Bounds on the magnetization curve of the spin-1/2 Heisenberg antiferromagnet on a modulated body-centred cubic lattice, J = (1, 1/3, 3/4)

Spins 1/2 sit on an infinite body-centred cubic lattice with a periodic pattern of couplings. Its 3D cell has four sites (A1, A2, B1, B2), and A2(1,0,0) is A2 shifted by (1,0,0) cells. Each cell's 16 bonds form three symmetry classes:
class 1, J₁ = 1: A1–A2, A1–A2(1,0,0), A1–A2(1,1,0), A1–A2(1,1,1) (making a connected net)
class 2, J₂ = 1/3: A1–B1, A1–B1(0,0,1), A1–B1(0,1,1), A1–B1(1,1,1), A2–B2, A2–B2(−1,0,0), A2–B2(0,1,0), A2–B2(0,1,1) (making separate nets)
class 3, J₃ = 3/4: B1–B2, B1–B2(0,1,0), B1–B2(0,0,−1), B1–B2(1,1,0) (making a connected net)
H = Σ J Sᵢ·Sⱼ − h Σ Sᶻᵢ counts each bond once, with ħ = 1. Bound the ground-state energy per site e at every h ≥ 0, and the field h* at which all spins become polarized.

Decimal bounds and ranges are rounded outwards (lower ends down, upper ends up). Gaps and the trial energy's size come from the rounded bounds.

Let c₁, c₂, c₃ be the mean of ⟨S·S⟩ over each class, and m that of ⟨Sᶻ⟩, which by site letter is m = (1/2)m(A) + (1/2)m(B). Then e = c₁ + (2/3)c₂ + (3/4)c₃ − hm. A piece with total spin T has Tᶻ ≤ T, so any rising line under its levels, plotted against T, is an operator inequality in Tᶻ. Averaged over the piece's symmetry copies, it holds for these means in any state. S₁, S₂, … are a piece's spins as listed, and a sum of spins shares its letter with its quantum number.

The bond A1–A2 has levels −3/4, 1/4 at T = 0, 1, so c₁ ≥ max[−3/4, 2m(A) − 3/4].
The bond A1–B1 likewise gives c₂ ≥ max[−3/4, m(A) + m(B) − 3/4].
The bond B1–B2 likewise gives c₃ ≥ max[−3/4, 2m(B) − 3/4].
(a) On the eight-arm star {A1, A2, B1, A2(1,0,0), B1(0,0,1), A2(1,1,0), B1(0,1,1), A2(1,1,1), B1(1,1,1)}, K = S₂+…+S₉ and T = S₁+K give S₁·K = (1/2)T(T+1) − (1/2)K(K+1) − 3/8. Its lowest level for each T is −1, −3/2, −2, −5/2, 2 at T = 1/2, 3/2, 5/2, 7/2, 9/2, and Tᶻ averages to 5m(A) + 4m(B). So
  4c₁ + 4c₂ ≥ max[−5/2, (45/2)m(A) + 18m(B) − 73/4].
(b) On the four-arm star {B1, B2, B2(0,1,0), B2(0,0,−1), B2(1,1,0)}, K = S₂+S₃+S₄+S₅ and T = S₁+K give S₁·K = (1/2)T(T+1) − (1/2)K(K+1) − 3/8. Its lowest level for each T is −1, −3/2, 1 at T = 1/2, 3/2, 5/2, and Tᶻ averages to 5m(B). So
  4c₃ ≥ max[−3/2, (25/2)m(B) − 21/4].
(c) The four-arm star {A1, A2, A2(1,0,0), A2(1,1,0), A2(1,1,1)} has the levels of (b), and Tᶻ averages to 5m(A). So
  4c₁ ≥ max[−3/2, (25/2)m(A) − 21/4].

Minimizing e under these, with c₁ ≤ 1/4, c₂ ≤ 1/4, c₃ ≤ 1/4, |m(A)| ≤ 1/2 and |m(B)| ≤ 1/2, gives a broken line:
h | optimal c₁, c₂, c₃ | optimal m(A), m(B) | e ≥
0 to 4/3 | −3/8, −1/4, −3/8 | 3/16, 3/16 | −79/96 − (3/16)h
4/3 to 23/6 | −7/24, −1/3, −3/8 | 11/48, 3/16 | −229/288 − (5/24)h
23/6 to 13/3 | −3/8, −1/4, −1/8 | 3/16, 5/16 | −61/96 − (1/4)h
13/3 to 16/3 | −3/8, −1/16, 1/4 | 3/16, 1/2 | −11/48 − (11/32)h
above 16/3 | 1/4, 1/4, 1/4 | 1/2, 1/2 | 29/48 − (1/2)h
As e is concave in h, and its slope is at least −1/2, only the corners need proof, each by a positive combination of the inequalities:
  h = 0: e = (2/3)(c₁ + c₂) + (3/4)c₃ + (1/3)c₁ ≥ −5/12 − 9/32 − 1/8 = −79/96
  h = 4/3: e = (1/3)(c₁ − 2m(A)) + (1/3)(c₃ − 2m(B)) + (2/3)(c₁ + c₂) + (5/12)c₃ ≥ −1/4 − 1/4 − 5/12 − 5/32 = −103/96
  h = 23/6: e = (3/4)(c₁ − 2m(A)) + (5/12)(c₂ − m(A) − m(B)) + (3/4)(c₃ − 2m(B)) + (1/4)(c₁ + c₂) ≥ −9/16 − 5/16 − 9/16 − 5/32 = −51/32
  h = 13/3: e = (3/4)(c₁ − 2m(A)) + (2/3)(c₂ − m(A) − m(B)) + (3/4)(c₃ − 2m(B)) + (1/4)c₁ ≥ −9/16 − 1/2 − 9/16 − 3/32 = −55/32
  h = 16/3: e = (1/2)(−m(B)) + (c₁ − 2m(A)) + (2/3)(c₂ − m(A) − m(B)) + (3/4)(c₃ − 2m(B)) ≥ −1/4 − 3/4 − 1/2 − 9/16 = −33/16

Trial states give upper bounds. In the cone state the spins have azimuth 0° at A1, 180° at A2, 180° at B1, 0° at B2 in every cell, and one polar angle θ. So e ≤ −(29/48) sin²θ + (29/48) cos²θ − (1/2)h cos θ, which is least at cos θ = (6/29)h, up to 1.
State 1 has A1 and B2 down and the rest up: c₁ = −1/4, c₂ = −1/4, c₃ = −1/4 and m = 0, so e ≤ −29/48.
State 2 has all spins up: c₁ = 1/4, c₂ = 1/4, c₃ = 1/4 and m = 1/2, so e ≤ 29/48 − (1/2)h.

The pieces are added one at a time below. Gaps are relative to 0.604, the size of the trial energy at h = 0. The last column is what the inequalities allow once e is at most the trial energy, before that is rounded.
h | e ≥ from bonds | with (a) | with (b) | with (c) | e ≤ | gap | m over its saturated value
0 | −1.813 | −1.230 | −0.948 | −0.823 | −0.604 (state 1) | 36% | ≤ 0.52
1 | −1.813 | −1.230 | −1.042 | −1.011 | −0.655 (cone) | 59% | ≤ 0.64
2 | −1.813 | −1.327 | −1.212 | −1.212 | −0.811 (cone) | 66% | ≤ 0.76
3 | −1.813 | −1.473 | −1.421 | −1.421 | −1.069 (cone) | 58% | 0.16 to 0.86
4 | −1.813 | −1.646 | −1.646 | −1.636 | −1.431 (cone) | 34% | 0.30 to 0.95
5 | −1.980 | −1.959 | −1.959 | −1.948 | −1.895 (state 2) | 8.8% | 0.53 to 1.00

Above h = 16/3 the lower bound equals the polarized state's energy, so h* ≤ 16/3. The cone is lower than that state up to h = 29/6. Small tilts εu, with u = 2, −2, −1, 1 on A1, A2, B1, B2, do better. As Σ(uᵢ − uⱼ)² is 64, 72 and 16 by class, they change a cell's energy by ε²/2 times hΣSᵢuᵢ² − ΣJSᵢSⱼ(uᵢ − uⱼ)² = 5h − 25, which is negative for h < 5. So 5.000 ≤ h* ≤ 5.334.